Bounds along a uniform stretch of BeHeH⁵⁺ (isosceles triangle with apex angle 90°)

Two electrons move in the continuum around fixed nuclei: Be and H are each a distance R from He, at an angle of 90°. In atomic units Ĥ = h₁ + h₂ + 1/r₁₂ + 12.8284…/R, with h = −∇²/2 − 4/r_Be − 2/r_He − 1/r_H, and the last term of Ĥ is the Coulomb energy among the centres. The point group is Cs, with Be at (0.45, 0, 0)R, He at (−0.50, −0.32, 0)R and H at (−0.81, 0.63, 0)R. Enclose the lowest singlet and triplet at R = 0.6, 1 and 2, and the two-electron levels between those sizes.

Bounds are rounded outwards (lower ones down, upper ones up), with a²L rounded down and the tangents' coefficients up. Gaps come from the printed numbers.

Certified lower bounds on the lowest few levels of h are:

R | 1a′ | 2a′ | 3a′ | 1a″
0.6 | −12.775 | −7.019 | −5.323 | −4.998
1 | −10.779 | −6.398 | −4.557 | −4.293
2 | −9.382 | −4.634 | −3.394 | −3.317

The electrons' repulsion is positive, so filling those levels gives a lower bound, called bare. Bazley's bound restores part of the repulsion, by the Cauchy–Schwarz inequality 1/r₁₂ ≥ (Q r₁₂ Q)⁻¹ on a set Q of orbital pairs. Correlated Gaussians give the upper bound. If that lies below Bazley's bound ρ on the next level of the same symmetry (or a later one, if several are treated together), their residual, weighted by the inverse kinetic energy, gives a third lower bound (Temple and Lehmann). The lowest singlet has no node and so is totally symmetric, while for other spins the lower bounds are taken over every symmetry and Gaussians are tried in the likeliest. The leading configurations' weights are uncertified. These first tables omit the Coulomb energy among the centres, and give in brackets the gap to the upper bound as a share of the trial function's mean electron repulsion W.

R | lowest singlet found | W | bare | Bazley | ρ | best enclosure
0.6 | ¹A′ (1a′)² 98% | 2.197 | −25.550 | −23.383 (7.8%) | −18.137 | [−23.2118424, −23.2117953] (0.0021%)
1 | ¹A′ (1a′)² 97% | 2.105 | −21.558 | −19.477 (9.6%) | −16.003 | [−19.2749983, −19.2749616] (0.0017%)
2 | ¹A′ (1a′)² 98% | 2.185 | −18.764 | −16.637 (12%) | −13.434 | [−16.3734700, −16.3734400] (0.0014%)

R | lowest triplet found | W | bare | Bazley | ρ | best enclosure
0.6 | ³A′ 1a′ 2a′ over 99% | 1.207 | −19.794 | −18.575 (2.1%) | −16.992 | [−18.550157, −18.549542] (0.051%)
1 | ³A′ 1a′ 2a′ over 99% | 0.946 | −17.177 | −16.222 (2.3%) | −14.435 | [−16.200882, −16.200660] (0.023%)
2 | ³A′ 1a′ 2a′ 98% | 0.549 | −14.016 | −13.451 (7.6%) | −12.065 | [−13.409265, −13.409142] (0.022%)

R | triplet − singlet with Bazley's bounds | with the best
0.6 | [4.6367953, 4.833458] | [4.6616383, 4.6623004]
1 | [3.0529616, 3.276340] | [3.0740796, 3.0743383]
2 | [2.9224400, 3.227858] | [2.9641750, 2.9643280]

Scaling lengths by R turns R²Ĥ into a kinetic energy plus R times a fixed potential, so for the total energy R²E is concave. At each size a, adding the centres' unrounded energy gives totals L ≤ E ≤ U. Chords of a²L bound R²E from below, and the trial function, of kinetic energy T, gives the tangent a²T + a(U − T)R from above. U is raised by 0.0001, which covers the rounding of T for R ≥ a/2.

a | singlet [L, U] | T | a²L | tangent | halfway to the next size
0.6 | [−1.8312, −1.8309] | 14.0211 | −0.6593 | 5.0476 − 9.5112R | E(0.8) ∈ [−5.6, −4.0]
1 | [−6.4466, −6.4464] | 13.2007 | −6.4466 | 13.2007 − 19.6471R | E(1.5) ∈ [−10.3, −7.2]
2 | [−9.9593, −9.9591] | 13.6182 | −39.8372 | 54.4728 − 47.1546R | —

a | triplet [L, U] | T | a²L | tangent | halfway to the next size
0.6 | [2.8305, 2.8313] | 13.8870 | 1.0189 | 4.9994 − 6.6334R | E(0.8) ∈ [−1.9, −0.5]
1 | [−3.3725, −3.3721] | 11.7118 | −3.3725 | 11.7118 − 15.0839R | E(1.5) ∈ [−7.0, −4.8]
2 | [−6.9951, −6.9948] | 10.0500 | −27.9804 | 40.2000 − 34.0896R | —